Lower bounds from smaller clusters, for charges (+2, −1, −2, +1) of masses (3, 2, 2, 1)

Four point charges move in continuous three-dimensional space, with H = Σ pᵢ²/2mᵢ + Σᵢ<ⱼ qᵢqⱼ/rᵢⱼ and ħ = 1. Particles 1 to 4 have charges +2, −1, −2, +1 and masses 3, 2, 2, 1. E is the bottom of the spectrum, at zero total momentum. Labels such as 12 name groups of particles. Bound E by splitting H.

Bounds are rounded outwards (lower ones down, upper ones up). Gaps, and percentages of them, come from the printed numbers.

If H is split into pieces, E is at least the sum of their ground energies. An attraction −g/r with kinetic energy νk²/2, where the momentum k is conjugate to the separation, has the ground energy −g²/(2ν). An isolated pair has ν = 1/mᵢ + 1/mⱼ:
attracting pairs | g | ν | energy alone
12 | 2 | 5/6 | −2.4
13 | 4 | 5/6 | −9.6
24 | 1 | 1.5 | −1/3
34 | 2 | 1.5 | −4/3

Drop the repulsions (14, 23) and divide each particle's kinetic energy equally among its attractions. Rounded down, the pairs get ν₁₂ = ν₁₃ = 5/12; ν₂₄ = ν₃₄ = 0.75, so E ≥ −½[4/(5/12) + 16/(5/12) + 1/0.75 + 4/0.75] ≥ −27.334. Better, particle 1 gives all to 13; 2 gives all to 12; 3 gives all to 13; 4 gives 0.33 to 24 and 0.67 to 34. Then ν₁₂ = 0.5; ν₁₃ = 5/6; ν₂₄ = 0.33; ν₃₄ = 0.67, and E ≥ −½[4/0.5 + 16/(5/6) + 1/0.33 + 4/0.67] ≥ −18.101.

At zero total momentum p₁ can be eliminated, and any combination Σcₙpₙ with cⱼ − cᵢ = 1 (and c₁ = 0) is conjugate to the separation of i and j. A semidefinite program picks
k₁₂ = p₂ + 0.114p₃ + 0.324p₄, ν₁₂ = 0.691
k₁₃ = 0.327p₂ + p₃ + 0.468p₄, ν₁₃ = 0.815
k₂₄ = −0.287p₂ + 0.021p₃ + 0.713p₄, ν₂₄ = 0.53
k₃₄ = 0.104p₂ − 0.091p₃ + 0.909p₄, ν₃₄ = 0.983
To three decimals, Σνk² is 0.832p₂² + 0.832p₃² + 1.333p₄² + 0.666p₂·p₃ + 0.666p₂·p₄ + 0.667p₃·p₄, and twice the kinetic energy is 0.833p₂² + 0.833p₃² + 1.333p₄² + 0.667p₂·p₃ + 0.667p₂·p₄ + 0.667p₃·p₄. Unrounded, the latter minus the former is positive semidefinite. So E ≥ −½[4/0.691 + 16/0.815 + 1/0.53 + 4/0.983] ≥ −15.689.

A triple can also keep part of a repulsion. Each takes a positive part of the kinetic form, which fixes its three ν (rounded here, with their shares of the isolated values; the rest of each is spent in triples that lack that pair). Its energy is at least inf (hφ)/φ for its Hamiltonian h and any φ > 0 (Barta). Here log φ is a polynomial of 255 terms in compactified distances, and Bernstein expansions verify the infimum. With optimized shares:
123: potential −1.98/r₁₂ − 2.08/r₁₃ + 1.96/r₂₃, with ν₁₂ = 0.5684 (68%), ν₁₃ = 0.4332 (52%), ν₂₃ = 0.2684 (27%). Its pair 13 alone would have −4.994, and the triple is above −5.0121.
124: potential −0.02/r₁₂ − 0.23/r₂₄ + 0.04/r₁₄, with ν₁₂ = 0.03870 (4.6%), ν₂₄ = 0.34373 (23%), ν₁₄ = 0.15175 (11%). Its pair 24 alone would have −0.0769, and the triple is above −0.0771.
134: potential −1.92/r₁₃ − 1.96/r₃₄ + 1.96/r₁₄, with ν₁₃ = 0.4002 (48%), ν₃₄ = 0.6188 (41%), ν₁₄ = 0.1368 (10%). Its pair 13 alone would have −4.606, and the triple is above −4.6259.
234: potential −0.77/r₂₄ − 0.04/r₃₄ + 0.04/r₂₃, with ν₂₄ = 1.1507 (77%), ν₃₄ = 0.5063 (34%), ν₂₃ = 0.1304 (13%). Its pair 24 alone would have −0.2576, and the triple is above −0.2581.
So E ≥ −5.0121 − 0.0771 − 4.6259 − 0.2581 ≥ −9.974.

From above, the separately calculated fragments 13 + 24 give E ≤ −9.933, which 200 correlated Gaussians don't improve. Relative to that energy:
pieces | E ≥ | gap | seconds
pairs, equal shares | −27.334 | 175% | –
pairs, tuned shares | −18.101 | 82% | –
pairs, mixed momenta | −15.689 | 58% | 0.02
triples | −9.974 | 0.41% | 61
Thus −9.974 ≤ E ≤ −9.933, from the row for triples. Triples close 99% of the gap that pairs leave.

The rest is uncertified. The triples' own trial energies add up to −9.935, so up to about 95% of their gap comes from bounding them, and the rest from the splitting. With the repulsions dropped, the best triples would give about −15.5. The last column is the loss, relative to |E|, of the best splitting without that triple and its copies.
triple | loss without it
123 | 26%
124 | under 0.5%
134 | 16%
234 | under 0.5%